Handy–Bessis bounds for the well 0.1 exp(3x) + 0.5 exp(2x) − 2 exp(−2x) + exp(−3x)

A particle on the whole line has H = p² + V, with V = 0.1 exp(3x) + 0.5 exp(2x) − 2 exp(−2x) + exp(−3x) and ħ = 2m = 1. Bound the lowest level, E₀.

Bounds, including derived ones, are rounded outwards (lower ones down, upper ones up). Widths and widening factors come from the printed numbers.

In z = eˣ the potential is 0.1z³ + 0.5z² − 2z⁻² + z⁻³, and a prime is d/dx = z d/dz. The lowest state has no node, so μₜ = ∫zᵗψ dx are the moments of a positive measure. For a test function h, (H − E)h = R with
  R = −h″ + (0.1z³ + 0.5z² − 2z⁻² + z⁻³ − E)h.
At E = E₀, ∫Rψ dx = 0. Taking h = zᵗ for any integer t gives
  0.1μₜ₊₃ + 0.5μₜ₊₂ − [t² + E]μₜ − 2μₜ₋₂ + μₜ₋₃ = 0
With μ₀ = 1, in terms of E, μ₁, μ₋₁, μ₂, μ₋₂ and μ₃,
  μ₋₃ = E − 0.5μ₂ + 2μ₋₂ − 0.1μ₃
  μ₋₄ = 2E − 0.5μ₁ + μ₋₁ + Eμ₋₁ − 1.1μ₂ + 4μ₋₂ − 0.2μ₃
  μ₄ = 10μ₁ + 10Eμ₁ + 20μ₋₁ − 10μ₋₂ − 5μ₃
  μ₋₅ = −0.5 + 4E − 1.1μ₁ + 2μ₋₁ + 2Eμ₋₁ − 2.2μ₂ + 12μ₋₂ + Eμ₋₂ − 0.4μ₃

Their Hankel matrix must be positive, also when weighted by z. Where that fails, some h has R > 0, which the integral above forbids at E₀. At E = 0,
  h = z² − 14z + 59 − 25z⁻¹ + 3z⁻²
  h″ = 4z² − 14z − 25z⁻¹ + 12z⁻²
  R = 0.1z⁵ − 0.9z⁴ − 1.1z³ + 23z² + 1.8z − 0.5 + 54z⁻¹ − 144z⁻² + 109z⁻³ − 31z⁻⁴ + 3z⁻⁵
R is positive for z > 0, with minimum 1.1 at z ≈ 0.676. As h > 0 too, the local energy E + R/h exceeds E, and E₀ > 0 (Barta).
At E = 3.6,
  h = z³ − 14z² + 70z − 132.7 + 70z⁻¹ − 14z⁻² + z⁻³
  h″ = 9z³ − 56z² + 70z + 70z⁻¹ − 56z⁻² + 9z⁻³
  R = 0.1z⁶ − 0.9z⁵ + 9.13z³ + 47.05z² − 290.4z + 499.82 − 475.5z⁻¹ + 441.8z⁻² − 285.3z⁻³ + 98z⁻⁴ − 16z⁻⁵ + z⁻⁶
R is positive for z > 0, with minimum 0.34 at z ≈ 1.93. Here h changes sign at z ≈ 0.335 and 2.98. Kept only where h < 0, so that hR < 0, the test function is a trial state of energy below E, so E₀ < 3.6.
At E = 3,
  h = z⁴ + 400z³ − 5000z² + 22600z − 34000 + 800z⁻¹ + 9000z⁻² − 3000z⁻³ + 300z⁻⁴
  h″ = 16z⁴ + 3600z³ − 20000z² + 22600z + 800z⁻¹ + 36000z⁻² − 27000z⁻³ + 4800z⁻⁴
  R = 0.1z⁷ + 40.5z⁶ − 300z⁵ − 259z⁴ + 3100z³ + 18078z² − 89899z + 116600 − 54870z⁻¹ + 27750z⁻² + 400z⁻³ − 22900z⁻⁴ + 15000z⁻⁵ − 3600z⁻⁶ + 300z⁻⁷
R is positive for z > 0, with minimum 400 at z ≈ 0.423. Here h changes sign at z ≈ 0.325 and 2.73, so E₀ < 3.
The table has the best bounds found as more moments are used, each with an exactly checked h. Diagonalization guides the search for E. The interval's width is relative to the first excitation energy, E₁ − E₀ ≈ 5.09.

moments | matrix size | E₀ | width | seconds
z⁻³ to z³ | 4 | ≥ −0.9 | — | 0.03
z⁻⁴ to z⁴ | 5 | ≥ −0.9 | — | 0.04
z⁻⁵ to z⁵ | 6 | ≥ 0.5 | — | 0.04
z⁻⁶ to z⁶ | 7 | [0.6, 3.0] | 0.47 | 0.05
z⁻⁷ to z⁷ | 8 | [1.10, 2.5] | 0.28 | 0.06
z⁻⁸ to z⁸ | 9 | [1.44, 1.91] | 0.092 | 0.07
z⁻¹⁰ to z¹⁰ | 11 | [1.581, 1.604] | 0.0045 | 0.1
z⁻¹² to z¹² | 13 | [1.5829, 1.5886] | 0.0011 | 0.2
z⁻¹⁴ to z¹⁴ | 15 | [1.58645, 1.58694] | 9.6×10⁻⁵ | 0.3
z⁻¹⁶ to z¹⁶ | 17 | [1.586772, 1.58689] | 2.3×10⁻⁵ | 0.4

With moments from z⁻⁸ to z⁸: leaving out the matrix weighted by z widens the interval to [1.41, 1.92], by a factor of 1.09.

Let E* be the lowest level for V = 0.1 exp(3x) + 0.5 exp(2x) − exp(−2x) + exp(−3x). With test functions h,
  R = −h″ + (0.1z³ + 0.5z² − z⁻² + z⁻³ − E)h
  0.1μₜ₊₃ + 0.5μₜ₊₂ − [t² + E]μₜ − μₜ₋₂ + μₜ₋₃ = 0
  μ₋₃ = E − 0.5μ₂ + μ₋₂ − 0.1μ₃
  μ₋₄ = E − 0.5μ₁ + μ₋₁ + Eμ₋₁ − 0.6μ₂ + μ₋₂ − 0.1μ₃
  μ₄ = 10μ₁ + 10Eμ₁ + 10μ₋₁ − 10μ₋₂ − 5μ₃
At E = 2,
  h = z² − 9z + 26 − 13z⁻¹ + 2z⁻²
  h″ = 4z² − 9z − 13z⁻¹ + 8z⁻²
  R = 0.1z⁵ − 0.4z⁴ − 1.9z³ + 5.7z² + 20.7z − 52 + 49z⁻¹ − 47z⁻² + 39z⁻³ − 15z⁻⁴ + 2z⁻⁵
R is positive for z > 0, with minimum 0.078 at z ≈ 0.929. Also h > 0, so E* > 2.
At E = 4.3,
  h = z³ − 14z² + 72z − 146.6 + 90z⁻¹ − 22z⁻² + 2z⁻³
  h″ = 9z³ − 56z² + 72z + 90z⁻¹ − 88z⁻² + 18z⁻³
  R = 0.1z⁶ − 0.9z⁵ + 0.2z⁴ + 8.04z³ + 51.9z² − 339.8z + 634.58 − 562z⁻¹ + 401.2z⁻² − 263.2z⁻³ + 112z⁻⁴ − 24z⁻⁵ + 2z⁻⁶
R is positive for z > 0, with minimum 0.17 at z ≈ 2.09. Here h changes sign at z ≈ 0.374 and 3.34, so E* < 4.3.
Moments from z⁻¹⁶ to z¹⁶ put E* in [3.022093, 3.022125], and E* − E₀ in [1.435203, 1.435353].